Is Seidl's plan optimal for four electrons with a softened Coulomb repulsion?

On a continuous line, the unit cells from x = 0 to 11 have constant densities ρ = A 0.15, B 0.15, C 0.15, D 0.25, E 0.35, F 0.65, G 0.95, H 0.65, J 0.35, K 0.2, L 0.15. Pairs at distance d repel with w = 1/√(d² + 4). V is the least mean repulsion of any plan, a joint distribution of the 4 positions with density ρ.

Bounds on V are rounded outwards (lower ones down, upper ones up), and percentages come from the printed numbers. Numbers after “at least” are rounded down, and those after “within” up, as is the constant κ.

With ∫xρ = 24.2 and ∫x²ρ ≈ 168.03, the mean d² of a pair is at most (2/3)(168.03 − 585.64/4) ≈ 14.4, which would need a fixed centre of mass. As w is falling and convex in d², V ≥ 1.398.

The running totals of ρ are 0.15, 0.3, 0.45, 0.7, 1.05, 1.7, 2.65, 3.3, 3.65, 3.85, 4. Seidl's plan puts particles where they reach t, t + 1, t + 2 and t + 3, for t uniform in (0, 1), moving linearly through
t | positions | repulsion, at the unrounded positions
0 | 0, 4.86, 6.32, 7.54 | 1.599
0.05 | 0.33, 5, 6.37, 7.62 | 1.627
0.15 | 1, 5.15, 6.47, 7.77 | 1.671
0.3 | 2, 5.38, 6.63, 8 | 1.751
0.45 | 3, 5.62, 6.79, 8.43 | 1.818
0.65 | 3.8, 5.92, 7, 9 | 1.854
0.7 | 4, 6, 7.08, 9.25 | 1.845
0.85 | 4.43, 6.16, 7.31, 10 | 1.795
1 | 4.86, 6.32, 7.54, 11 | 1.731
Integrating over t gives V ≤ 1.76541. The plan would be optimal if w were convex in d, but w is concave below d ≈ 1.41. The tangent at d = 2.55 stays under w down to 0, and using it on that stretch makes w convex and gives V ≥ 1.73514. The two differ because neighbours come within 1.08.

A plan on cell centres becomes a continuous one, with the same distances, when all particles slide together across their cells. This one gives V ≤ 1.789:
probability | cells | d | repulsion, rounded
0.05 | AEGH | 4, 6, 7, 2, 3, 1 | 0.224 + 0.158 + 0.137 + 0.354 + 0.277 + 0.447 = 1.597
0.05 | AFGH | 5, 6, 7, 1, 2, 1 | 0.186 + 0.158 + 0.137 + 0.447 + 0.354 + 0.447 = 1.729
0.05 | AFGJ | 5, 6, 8, 1, 3, 2 | 0.186 + 0.158 + 0.121 + 0.447 + 0.277 + 0.354 = 1.543
0.15 | BFGJ | 4, 5, 7, 1, 3, 2 | 0.224 + 0.186 + 0.137 + 0.447 + 0.277 + 0.354 = 1.625
0.15 | CFGJ | 3, 4, 6, 1, 3, 2 | 0.277 + 0.224 + 0.158 + 0.447 + 0.277 + 0.354 = 1.737
0.2 | DFHH | 2, 4, 4, 2, 2, 0 | 0.354 + 0.224 + 0.224 + 0.354 + 0.354 + 0.500 = 2.010
0.05 | DGGK | 3, 3, 6, 0, 3, 3 | 0.277 + 0.277 + 0.158 + 0.500 + 0.277 + 0.277 = 1.766
0.05 | EFHL | 1, 3, 6, 2, 5, 3 | 0.447 + 0.277 + 0.158 + 0.354 + 0.186 + 0.277 = 1.699
0.15 | EGGK | 2, 2, 5, 0, 3, 3 | 0.354 + 0.354 + 0.186 + 0.500 + 0.277 + 0.277 = 1.948
0.1 | EGHL | 2, 3, 6, 1, 4, 3 | 0.354 + 0.277 + 0.158 + 0.447 + 0.224 + 0.277 = 1.737

For a lower bound, take any plan and round each coordinate up or down at random, independently and without bias, to a mesh of spacing h. That adds a variance of h²/6 on average, so if w″ ≤ κ the repulsion rises by at most κh²/6 for each pair, or κh² in all. Here w″ peaks at d² = 6, and κ = 0.0253 suffices. Whatever the plan, each cell's weight goes equally to its ends, giving node occupations m. So for any potential u on the nodes, the rounded plan costs at least the mesh bound, Σmu + min(repulsion − Σu), minimized over all their configurations. For h = 1, with an optimal u rounded:
x = 0, 1, 2, 3, 4, 5, 6, 7, 8, 9, 10, 11: m = 0.075, 0.15, 0.15, 0.2, 0.3, 0.5, 0.8, 0.8, 0.5, 0.275, 0.175, 0.075; u = 0, 0.075, 0.177, 0.312, 0.469, 0.667, 0.759, 0.739, 0.622, 0.433, 0.275, 0.156
Rounded down, Σmu is 2.2627 and the minimum is −0.5059, with particles at 3, 6, 7 and 9.

Finer meshes, with upper bounds from sliding plans across cells of side h (the best of which stands for V in gap/V), give
h | nodes | mesh bound | κh², rounded up | V ≥ | V ≤ | gap/V | time
1 | 12 | 1.756 | 0.026 | 1.730 | 1.789 | 3.3% | 0.02 s
1/2 | 23 | 1.7641 | 0.0064 | 1.7577 | 1.7711 | 0.76% | 0.03 s
1/4 | 45 | 1.7649 | 0.0016 | 1.7633 | 1.7669 | 0.20% | 0.2 s
1/8 | 89 | 1.76522 | 0.00040 | 1.76482 | 1.76576 | 0.053% | 2 s

The best of these bounds are 1.76482 ≤ V ≤ 1.76541, so Seidl's plan is within 0.034%, but not proved optimal. Changing the range in w = 1/√(d² + s), and taking the better of the mesh h = 1/8 and the bounds from Seidl's plan:
s | V ≥ | V ≤ | Seidl's plan | which is
0.25 | 2.4795 | 2.4796 | 2.4796 | optimal, as the tangent at d = 0.64 leaves w unchanged at all its distances
1 | 2.2363 | 2.2378 | 2.2378 | within 0.068%, but not proved optimal
9 | 1.42282 | 1.42320 | 1.42610 | too high by at least 0.20%
36 | 0.87283 | 0.87292 | 0.87756 | too high by at least 0.53%